Limits on short-range order in an alloy on the bcc lattice

The infinite bcc lattice consists of the integer points (x, y, z) with all three coordinates even or all odd, with metric R² = x² + y² + z². A fraction θ of the sites hold solute atoms (n = 1), and the rest host atoms (n = 0). Each symmetry class of pairs has a mean P = ⟨nᵢnⱼ⟩ and a Warren–Cowley parameter α = (P − θ²)/(θ − θ²).

class | R² | example | pairs per site
1 | 3 | (0,0,0) to (1,1,1) | 4
2 | 4 | (0,0,0) to (2,0,0) | 3
5 | 12 | (0,0,0) to (2,2,2) | 4

Bound α₅ from both sides, over all arrangements with (θ, α₁, α₂) = (1/2, −0.05, 0.8), (1/4, 0, 0.05), (1/2, −0.9, 0.8), (1/5, 0.7, 0.5), (1/4, −0.1, −0.3), (1/6, 0.3, −0.1), (1/5, −0.25, −0.25), (1/3, −0.3, −0.05) or (1/5, −0.15, −0.15).

An inequality that holds in every state of a small cluster can be averaged over all the cluster's symmetry images. That makes it a linear constraint on the moments (θ, P₁, P₂, P₅) in any configuration, periodic or not. Below, a, b, c, … are the values on a cluster's sites, in order, and brackets give the classes of their pairs. Coexisting domains of periodic structures attain any weighted mean of their moments.

For (1/2, −0.05, 0.8), P = (1 + α)/4.
Trivially P₁ ≥ 0, so α₁ ≥ −1. Let I be solute atoms only where x ≡ 0 mod 2 (2-site cell, B2 order), with moments (1/2, 0, 1/2, 1/2). Pure I attains it.
On the pair a (0,0,0), b (1,1,1) [in class 1], L₁ = ⟨a(1−b)⟩ = θ − P₁ ≥ 0.
P₁ = θ − L₁ ≤ 1/2, so α₁ ≤ 1. Let II be the pure host, with moments (0, 0, 0, 0). Let III be the pure solute, with moments (1, 1, 1, 1). The mixture (1/2) II + (1/2) III attains it.

Now fix α₁ = −0.05, so that P₁ = 19/80.
On the triangle a (0,0,0), b (2,0,0), c (1,1,1) [ac, bc in class 1; ab in 2], the integer N = a+b+c has ⟨N⟩ = 3θ and ⟨N²⟩ = 3θ + 4P₁ + 2P₂, so (N−1)(N−2) ≥ 0 gives L₂ = 1 − 3θ + 2P₁ + P₂ ≥ 0.
P₂ = 3θ + L₂ − 1 − 2P₁ ≥ 1/40, so α₂ ≥ −9/10. Let IV be solute atoms only where x + y + z ≡ 0, 1 mod 4 (4-site cell, B32 order), with moments (1/2, 1/4, 0, 0). The mixture (1/20) I + (19/20) IV attains it.
On (0,0,0), (2,0,0) [in class 2], L₃ = ⟨b(1−a)⟩ = θ − P₂ ≥ 0.
P₂ = θ − L₃ ≤ 1/2, so α₂ ≤ 1. The mixture (19/80) II + (21/40) I + (19/80) III attains it.

Now fix α₂ = 0.8, so that P₁ = 19/80 and P₂ = 9/20.
On the tetrahedron a (2,2,0), b (2,0,0), c (0,0,0), d (0,0,2) [ab, bc, cd in 2; da in 5], one of a = b, b = c, c = d, d ≠ a must fail. Their failure rates obey 3(2θ − 2P₂) + (1 − 2θ + 2P₅) ≥ 1, or L₄ = 2θ − 3P₂ + P₅ ≥ 0.
P₅ = 3P₂ + L₄ − 2θ ≥ 7/20, so α₅ ≥ 2/5. Let V be solute atoms only where z ≡ 0, 1 mod 4 (4-site cell, B11 order), with moments (1/2, 1/4, 1/3, 0). The mixture (13/80) II + (3/8) I + (3/10) V + (13/80) III attains it.
On (0,0,0), (2,2,2) [in class 5], L₅ = ⟨a(1−b)⟩ = θ − P₅ ≥ 0.
P₅ = θ − L₅ ≤ 1/2, so α₅ ≤ 1. Let VI be solute atoms only where x − z ≡ 0 mod 4 (2-site cell, space group Cmmm), with moments (1/2, 1/4, 1/6, 1/2). The mixture (1/5) II + (9/20) I + (3/20) VI + (1/5) III attains it. These bounds on α₅ span 30% of a lone pair's range, −1 to 1. They rule out α₅ = 0.

For (1/4, 0, 0.05), P = (1 + 3α)/16, so P₁ = 1/16 and P₂ = 23/320.
Trivially P₅ ≥ 0, so α₅ ≥ −1/3. Let VII be solute atoms only where x + y + z ≡ 0 mod 4 (4-site cell, D0₃ order), with moments (1/4, 0, 0, 0). The mixture (1/4) II + (1/2) VII + (11/320) IV + (69/320) V attains it.
P₅ = θ − L₅ ≤ 1/4, so α₅ ≤ 1. Let VIII be solute atoms only at (0,0,0), with periods (1,1,1), (−1,3,−1), (−1,−1,3) (4-site cell, space group R-3m), with moments (1/4, 1/16, 0, 1/4). The mixture (69/320) II + (91/160) VIII + (69/640) I + (69/640) VI attains it. These bounds on α₅ span 100% of a lone pair's range, −1/3 to 1.

For (1/2, −0.9, 0.8), P = (1 + α)/4, so P₁ = 1/40 and P₂ = 9/20.
On (0,0,0), (1,1,1), (2,2,2) [ab, bc in 1; ac in 5], (a+b+c−1)(a+b+c−2) ≥ 0 gives L₆ = 1 − 3θ + 2P₁ + P₅ ≥ 0.
P₅ = 3θ + L₆ − 1 − 2P₁ ≥ 9/20, so α₅ ≥ 4/5. The mixture (9/10) I + (1/10) IV attains it.
On a (0,0,0), b (2,0,0), c (0,2,0), d (−1,1,1), e (1,1,1), f (0,0,2), g (2,2,2) [ad, ae, be, cd, ce, df, ef, eg in 1; ab, ac, af, de in 2; bc, bf, bg, cf, cg, fg in a further class 3, with R² = 8; bd, dg in a further class 4, with R² = 11; ag in 5], N = a+b+c+d+e+f−g has ⟨N⟩ = 5θ and ⟨N²⟩ = 7θ + 12P₁ + 8P₂ − 2P₅, so (N−2)(N−3) ≥ 0 gives L₇ = 3 − 9θ + 6P₁ + 4P₂ − P₅ ≥ 0.
P₅ = 3 − 9θ + 6P₁ + 4P₂ − L₇ ≤ 9/20, so α₅ ≤ 4/5. The mixture (9/10) I + (1/10) IV attains it. That forces α₅ = 4/5.

For (1/5, 0.7, 0.5), P = (1 + 4α)/25, so P₁ = 19/125 and P₂ = 3/25.
On the sites of L₆, (a−b+c)(a−b+c−1) ≥ 0 gives L₈ = θ − 2P₁ + P₅ ≥ 0.
P₅ = 2P₁ + L₈ − θ ≥ 13/125, so α₅ ≥ 2/5. The mixture (88/125) II + (18/125) IV + (6/125) V + (13/125) III attains it.
On a (1,1,−1), b (0,0,0), c (2,0,0), d (0,2,0), e (2,2,0), f (1,−1,1), g (1,1,1), k (0,0,2), l (2,0,2), add these lines, whose means follow the arrows:
  4(a + f + g) + 3(d + e + k + l) → 24θ
  −2(dg + eg + gk + gl) − 4(ab + ac + ad + ae + bf + bg + cf + cg + fk + fl) → −48P₁
  6(de + kl) + 4(ag + bc + fg) + 3(bd + bk + ce + cl) → 36P₂
  −6(dl + ek) → −12P₅
  4af + be + bl + cd + ck − 4(dk + el) → 0, in class 3
Over 2⁹ states the least sum is 0, so L₉ = 2θ − 4P₁ + 3P₂ − P₅ ≥ 0.
P₅ = 2θ − 4P₁ + 3P₂ − L₉ ≤ 19/125, so α₅ ≤ 7/10. The mixture (88/125) II + (12/125) IV + (12/125) VI + (13/125) III attains it. These bounds on α₅ span 24% of a lone pair's range, −1/4 to 1. They rule out α₅ = 0.

For (1/4, −0.1, −0.3), P = (1 + 3α)/16, so P₁ = 7/160 and P₂ = 1/160.
Trivially P₅ ≥ 0, so α₅ ≥ −1/3. The mixture (7/40) II + (13/20) VII + (5/32) IV + (3/160) V attains it.
On a (1,1,−1), b (0,0,0), c (2,0,0), d (0,2,0), e (2,2,0), f (−1,1,1), g (1,1,1), k (0,0,2), add:
  2k − (a + b + c + d + f + g) → −4θ
  2ae + ab + ac + ad + bf + bg + cg + df + dg + eg + fk → 12P₁
  2(ce + de) + ag + bc + bd + bk + fg → 9P₂
  −3ek → −3P₅
  af + cd − (ck + dk) → 0, in class 3
  cf − ak → 0, in class 4
Over 2⁸ states the least sum is −1, so L₁₀ = 1 − 4θ + 12P₁ + 9P₂ − 3P₅ ≥ 0.
P₅ = (1 − 4θ + 12P₁ + 9P₂ − L₁₀)/3 ≤ 31/160, so α₅ ≤ 7/10. Let IX be solute atoms only at (0,0,0), with periods (0,2,0), (2,0,2), (2,0,−2) (4-site cell, space group P4/mmm), with moments (1/4, 0, 1/12, 1/4). The mixture (9/40) VII + (3/40) IX + (7/10) VIII attains it. These bounds on α₅ span 78% of a lone pair's range, −1/3 to 1.

For (1/6, 0.3, −0.1), P = (1 + 5α)/36, so P₁ = 5/72 and P₂ = 1/72.
Trivially P₅ ≥ 0, so α₅ ≥ −1/5. The mixture (11/18) II + (1/9) VII + (17/72) IV + (1/24) V attains it.
P₅ = 2θ − 4P₁ + 3P₂ − L₉ ≤ 7/72, so α₅ ≤ 1/2. The mixture (5/9) II + (2/9) VIII + (5/36) IV + (1/12) VI attains it. These bounds on α₅ span 58% of a lone pair's range, −1/5 to 1.

For (1/5, −0.25, −0.25), P = (1 + 4α)/25, so P₁ = 0 and P₂ = 0.
Trivially P₅ ≥ 0, so α₅ ≥ −1/4. The mixture (1/5) II + (4/5) VII attains it.
On a (−1,1,−1), b (1,1,−1), c (0,0,0), d (2,0,0), e (0,2,0), f (2,2,0), g (−1,1,1), k (1,1,1), l (0,0,2), add:
  3l − (a + b + c + d + e + g + k) → −4θ
  4(bd + bf) + ac + ae + bc + be + cg + ck + dk + eg + ek + fk + gl → 19P₁
  4df + ab + ag + bk + cd + ce + cl + ef + gk → 12P₂
  −4fl → −4P₅
  ak + bg + de − 3dl → 0, in class 3
  ad + af + dg − 3bl → 0, in class 4
Over 2⁹ states the least sum is −1, so L₁₁ = 1 − 4θ + 19P₁ + 12P₂ − 4P₅ ≥ 0.
P₅ = (1 − 4θ + 19P₁ + 12P₂ − L₁₁)/4 ≤ 1/20, so α₅ ≤ 1/16. Let X be solute atoms only at (0,0,0), with periods (2,2,2), (2,−2,2), (−2,2,2) (8-site cell, space group Im-3m), with moments (1/8, 0, 0, 1/8). The mixture (2/5) X + (3/5) VII attains it. These bounds on α₅ span 25% of a lone pair's range, −1/4 to 1.

For (1/3, −0.3, −0.05), P = (1 + 2α)/9, so P₁ = 2/45 and P₂ = 1/10.
On a (0,0,−2), b (2,0,−2), c (1,−1,−1), d (1,1,−1), e (0,−2,0), f (2,−2,0), g (0,0,0), k (2,0,0), l (0,2,0), m (2,2,0), o (1,−1,1), p (1,1,1), r (0,0,2), s (2,0,2), add:
  −(a + b + e + f + l + m + r + s) − 4(c + d + g + k + o + p) → −32θ
  2(cg + ck + dg + dk + go + gp + ko + kp) + ac + ad + bc + bd + ce + cf + dl + dm + eo + fo + lp + mp + or + os + pr + ps → 32P₁
  4gk + 2(cd + co + dp + op) → 12P₂
  af + am + be + bl + es + fr + ls + mr → 8P₅
Over 2¹⁴ states the least sum is −8, so L₁₂ = 2 − 8θ + 8P₁ + 3P₂ + 2P₅ ≥ 0.
P₅ = (8θ + L₁₂ − 2 − 8P₁ − 3P₂)/2 ≥ 1/180, so α₅ ≥ −19/40. Let XI be solute atoms only where z ≡ 0 mod 3 (3-site cell, C11b order), with moments (1/3, 0, 2/9, 0). Let XII be solute atoms only at (0,0,0), (2,2,0), (1,−1,1), (−1,1,1), (3,1,1), (−1,3,1), (1,3,1), (0,−2,2), (−2,0,2), (1,1,3), (−1,3,3), (3,3,3), with periods (4,4,0), (4,0,4), (0,4,4) (32-site cell, space group F-43m), with moments (3/8, 3/32, 1/16, 1/32). The mixture (14/45) VII + (2/5) XI + (8/45) XII + (1/9) IV attains it.
On a (1,−1,−1), b (1,1,−1), c (0,0,0), d (2,0,0), e (0,2,0), f (2,2,0), g (1,−1,1), k (1,1,1), l (0,0,2), m (2,0,2), add:
  −4(a + b + c + d + g + k) → −24θ
  3(be + bf + gl + gm) + 2(ac + ad + bc + bd + cg + ck + dg + dk) + ek + fk + kl + km → 32P₁
  5(ef + lm) + 2(ab + ag + bk + cd + gk) + ce + cl + df + dm → 24P₂
  −4(em + fl) → −8P₅
  2(ak + bg) + cf + cm + de + dl − 4(el + fm) → 0, in class 3
  ae + af + al + am − (bl + bm + eg + fg) → 0, in class 4
Over 2¹⁰ states the least sum is −6, so L₁₃ = 3 − 12θ + 16P₁ + 12P₂ − 4P₅ ≥ 0.
P₅ = (3 − 12θ + 16P₁ + 12P₂ − L₁₃)/4 ≤ 41/180, so α₅ ≤ 21/40. Let XIII be solute atoms only at (0,0,0), (0,2,0), (0,0,2), with periods (2,2,2), (2,−2,2), (−2,2,2) (8-site cell, space group Im-3m), with moments (3/8, 0, 1/4, 3/8). Let XIV be solute atoms only at (0,0,0), (3,1,1), (1,3,1), (2,2,2), (1,1,3), (3,3,3), with periods (4,0,0), (0,4,0), (0,0,4) (16-site cell, space group Pn-3m), with moments (3/8, 1/8, 0, 1/8). The mixture (7/45) VII + (8/45) VIII + (2/5) XIII + (4/15) XIV attains it. These bounds on α₅ span 67% of a lone pair's range, −1/2 to 1.

For (1/5, −0.15, −0.15), P = (1 + 4α)/25, so P₁ = 2/125 and P₂ = 2/125.
Trivially P₅ ≥ 0, so α₅ ≥ −1/4. The mixture (33/125) II + (84/125) VII + (2/125) IV + (6/125) V attains it.
On a (−1,1,−1), b (1,1,−1), c (0,0,0), d (2,0,0), e (0,2,0), f (2,2,0), g (1,−1,1), k (−1,1,1), l (1,1,1), m (0,0,2), add:
  2(g + m) − 2(b + c + d + e + k + l) → −8θ
  3(ae + bf) + 2(ac + bc + bd + be + ck + cl + dg + dl + ek + el + fl + gm + km) → 32P₁
  3(ab + ak + df + ef) + 2(bl + cd + ce + cm + gl + kl) → 24P₂
  −4(ag + fm) → −8P₅
  2(bk + de) − (bg + dm + em + gk) → 0, in class 3
  2dk − (bm + eg) → 0, in class 4
Over 2¹⁰ states the least sum is −2, so L₁₄ = 1 − 4θ + 16P₁ + 12P₂ − 4P₅ ≥ 0.
P₅ = (1 − 4θ + 16P₁ + 12P₂ − L₁₄)/4 ≤ 81/500, so α₅ ≤ 61/80. The mixture (2/5) X + (19/125) VII + (24/125) IX + (32/125) VIII attains it. These bounds on α₅ span 81% of a lone pair's range, −1/4 to 1.

The searches whose results were kept took 1 s.